Weighted clusters for the spin-1/2 XXZ model on a bond-depleted body-centred cubic lattice, J = (1, 1, 0.6), Δ = −0.25

Spins 1/2 sit on an infinite body-centred cubic lattice with 1/4 of its bonds removed. Its 3D cell has four sites (A1 to A3, B), and A2(0,−1,1) is A2 shifted by (0,−1,1) cells. Each cell's twelve bonds form three symmetry classes:
class 1, J₁ = 1: A1–A2, A1–A2(0,−1,1), A1–A3, A1–A3(−1,0,−1), A2–A3(0,0,−1), A2–A3(−1,1,−1) (making a connected net)
class 2, J₂ = 1: A1–B(0,−1,0), A2–B, A3–B (making three-arm stars)
class 3, J₃ = 0.6: A1–A1(1,0,0), A2–A2(1,0,0), A3–A3(1,0,0) (making chains)
H = Σ J (SˣᵢSˣⱼ + SʸᵢSʸⱼ + Δ SᶻᵢSᶻⱼ) counts each bond once, with Δ = −0.25 and ħ = 1. Bound the ground-state energy per site, e.

Bounds are rounded outwards (lower ones down, upper ones up). Unless stated otherwise, gaps and percentages come from the printed numbers.

Let t₁, t₂, t₃ be the means of ⟨SˣSˣ + SʸSʸ⟩ over each class and z₁, z₂, z₃ those of ⟨SᶻSᶻ⟩ over each class. Then e = 1.5 t₁ + 0.75 t₂ + 0.45 t₃ − 0.375 z₁ − 0.1875 z₂ − 0.1125 z₃. One bond splits by its total Sᶻ, with levels −0.4375, 0.5625, −0.0625 in classes 1 and 2; −0.2625, 0.3375, −0.0375 in class 3. Term by term, e ≥ −(9/4) × 0.4375 − (3/4) × 0.2625 > −1.1813.

Any state bounds e from above. These repeat a unit along the given cell vectors, perhaps with commuting or disjoint gates on top, so that interval arithmetic can evaluate them on the infinite lattice.
optimized unit | repeated by | e ≤
eight unentangled spins | (1,0,1) (1,−1,0) (0,1,−1) | −0.675 + 10⁻⁶
eight spins with 24 commuting gates exp(−iθSᶻSᶻ), one a bond, in local axes | (1,0,1) (1,−1,0) (0,1,−1) | −0.6938
one 16-site cluster | (2,−1,1) (1,1,0) (1,0,−1) | −0.6866
one 16-site cluster joined by four 4-site gates | (2,0,0) (1,0,1) (1,−2,1) | −0.6926

For Anderson's cluster bound, spread one cell's total couplings, 6 for t₁, 3 for t₂, 1.8 for t₃, −1.5 for z₁, −0.75 for z₂ and −0.45 for z₃, over the matching terms in a cluster, to make an operator W. Averaged over its symmetry copies, ⟨W⟩ = 4e in the ground state, so e ≥ λ/4 for its lowest eigenvalue λ. The weights can be tuned, and other terms added with weights that cancel over equivalent places, since neither changes that average. These are six of 50 clusters tried with tuned weights, each the best trade-off of bound and simplicity in its size range, except V, picked as a weaker contrast:
I, A1 with four of its seven neighbours and one further site: A1, A1(−1,0,0), B(0,−1,0), A2, A3, B
II, A1 with six of its seven neighbours and one further site: A1, A1(−1,0,0), B(0,−1,0), A2, A3, B, A2(0,−1,1), A3(−1,0,−1)
III, A1 with its seven neighbours and one further site: A1, A1(−1,0,0), A1(1,0,0), B(0,−1,0), A2, A3, B, A2(0,−1,1), A3(−1,0,−1)
IV, a class-2 bond with its eight neighbours and one further site: A1, B(0,−1,0), A1(1,0,0), A1(−1,0,0), A2(0,−1,1), A3(−1,0,−1), A2(0,−1,0), A3(0,−1,0), A2, A3, B
V, a class-1 hexagon with six of its 28 neighbours: A1, A2, A3(−1,1,−1), A1(0,1,0), A2(0,0,1), A3, A1(1,0,0), A2(1,0,1), A3(0,1,−1), B(0,−1,0), B(0,0,1), B(−1,1,−1)
VI, a class-1 bond with eleven of its twelve neighbours and one further site: A1, A2, A1(1,0,0), A3(0,0,−1), A3(−1,0,−1), A2(−1,0,0), A1(−1,0,0), A2(1,0,0), B, A3, A3(−1,1,−1), B(0,−1,0), A2(0,−1,1), A2(1,−1,1)

The table has certified lower bounds on e, with the number of free weights in brackets. The gap is from a row's best bound to the best trial state's energy, relative to that energy's magnitude, 0.6938.
cluster | sites | bonds by class | equal weights | tuned weights | added pair terms | added four-site terms | gap | seconds
I | 6 | 2+3+1 | −0.7930 | −0.7874 (2) | none free | none free | 13% | 0.3
II | 8 | 4+3+1 | −0.7619 | −0.7533 (4) | −0.7521 (8) | none free | 8.4% | 0.7
III | 9 | 4+3+2 | −0.7476 | −0.7411 (6) | −0.7396 (14) | not run | 6.6% | 0.5
IV | 11 | 6+5+2 | −0.7561 | −0.7337 (10) | −0.7302 (24) | not run | 5.2% | 1
V | 12 | 6+3+3 | −0.7596 | none free | −0.7560 (2) | not run | 9.0% | 0.5
VI | 14 | 12+3+6 | −0.7478 | −0.7273 (36) | not run | not run | 4.8% | 25
On VI, tuned weights close 38% of the gap from −0.7478. The 11 sites of IV beat the 12 of V by 0.0258.

Number the sites of IV from 1 to 11. Each row's terms share its weight evenly.
for | terms | equal weight | mean in a ground state of that W | tuned weight
t₁ | 1–5, 1–6 | 2 | −0.254 | 2.3
t₁ | 1–9, 1–10 | 2 | −0.273 | 3.1
t₁ | 5–8, 6–7 | 2 | −0.362 | 0.6
t₂ | 1–2 | 0.6 | −0.258 | 2
t₂ | 2–7, 2–8 | 1.2 | −0.285 | 0.6
t₂ | 9–11, 10–11 | 1.2 | −0.323 | 0.4
t₃ | 1–3 | 0.9 | −0.284 | 0.9
t₃ | 1–4 | 0.9 | −0.284 | 0.9
z₁ | 1–5, 1–6 | −0.5 | −0.028 | −0.2
z₁ | 1–9, 1–10 | −0.5 | −0.034 | −1
z₁ | 5–8, 6–7 | −0.5 | −0.115 | −0.3
z₂ | 1–2 | −0.15 | −0.021 | −0.7
z₂ | 2–7, 2–8 | −0.3 | −0.055 | 0
z₂ | 9–11, 10–11 | −0.3 | −0.079 | −0.05
z₃ | 1–3 | −0.225 | −0.037 | −0.2
z₃ | 1–4 | −0.225 | −0.037 | −0.25
Equal weights let t₁ be −0.362 on 5–8 but −0.254 on the equivalent 1–5. Tuning gives these two terms the weights 0.30 and 1.2, and both means become −0.281 in a mixture of the tuned W's lowest states. For total Sᶻ = 1/2, 3/2, 5/2, 7/2, 9/2, W's lowest levels are −2.9349, −2.8564, −2.6837, −2.3800, −1.8571, and no other sector goes below the least of them. With these rounded weights, interval Cholesky factorization proves W ≥ −2.9350, so e ≥ −0.7338. The table's −0.7337 comes from a separate certificate, with the weights tuned to seven decimals.

That optimum still tells apart operators that the lattice makes equivalent. Added terms equalize the sets (a), (b) and (c) in turn, each the best of up to four tried, using four of the 14 further free weights.
set | added terms | mean just before its turn | weight
(a) | SˣSˣ + SʸSʸ on 1–11 | 0.247 | −1.544
(a) | SˣSˣ + SʸSʸ on 2–5, 2–6 | 0.268 | 1.544
(b) | Sᶻ₁Sᶻ₁₁ | −0.015 | −1.228
(b) | Sᶻ₂Sᶻ₅, Sᶻ₂Sᶻ₆ | −0.011 | 1.228
(c) | SˣSˣ + SʸSʸ on 1–7, 1–8 | 0.255 | −0.26
(c) | SˣSˣ + SʸSʸ on 7–8 | 0.274 | 0.202
(c) | SˣSˣ + SʸSʸ on 9–10 | 0.261 | 0.058
The 16 earlier weights are now 2.601, 2.92, 0.479, 2.341, 1.586, −0.927, 0.902, 0.898, −0.318, −0.93, −0.252, −0.777, −1.136, 1.163, −0.227, −0.223. With this rounding, W ≥ −2.9240, so e ≥ −0.7310, a gain of 0.0028. With unrounded weights, the three steps bring 62%, 20% and 18% of the gain. The table's −0.7302 comes from a separate certificate, with all 24 free weights tuned to seven decimals.

The best lower bound is the table's entry for VI with tuned weights, whose certificate isn't printed. So −0.7273 ≤ e ≤ −0.6938, which is 0.0188 to 0.0523 below the unentangled state's −0.675. Quantum Monte Carlo on 1440 sites at temperature 1/40 gives an uncertified −0.6978 ± 0.0002, 88% of the way from the lower bound to the upper.
uncertified mean | optimum of cluster VI | best trial state | difference × coefficient in e
t₁ | −0.2744 | −0.2604 | 0.0210
t₂ | −0.2940 | −0.2697 | 0.0182
t₃ | −0.2597 | −0.2518 | 0.0036
z₁ | −0.0301 | −0.0175 | −0.0047
z₂ | −0.0464 | −0.0252 | −0.0040
z₃ | −0.0152 | −0.0097 | −0.0006
The last column adds up to 0.0335, which is cluster VI's gap.

Retuning cluster IV, without added terms, at other values of Δ gives these bounds, beside some of its uncertified means:
Δ | e ≥ | z₁ | z₂ | z₃
−0.85 | −0.6848 | −0.03 | −0.03 | −0.02
−0.65 | −0.6994 | −0.03 | −0.03 | −0.02
−0.45 | −0.7158 | −0.03 | −0.04 | −0.02
−0.05 | −0.7531 | −0.04 | −0.04 | −0.02
0.15 | −0.7740 | −0.04 | −0.05 | −0.02
0.55 | −0.8201 | −0.05 | −0.06 | −0.02
Used as a trial state at another Δ, the original ground state has energy e + (1.5 z₁ + 0.75 z₂ + 0.45 z₃)(Δ + 0.25), which can't be below that row's bound. Since e ≤ −0.6938, Δ = 0.55 gives 1.5 z₁ + 0.75 z₂ + 0.45 z₃ ≥ (−0.8201 + 0.6938)/0.8 ≥ −0.158 and Δ = −0.85 gives 1.5 z₁ + 0.75 z₂ + 0.45 z₃ ≤ (−0.6848 + 0.6938)/(−0.6) ≤ −0.015.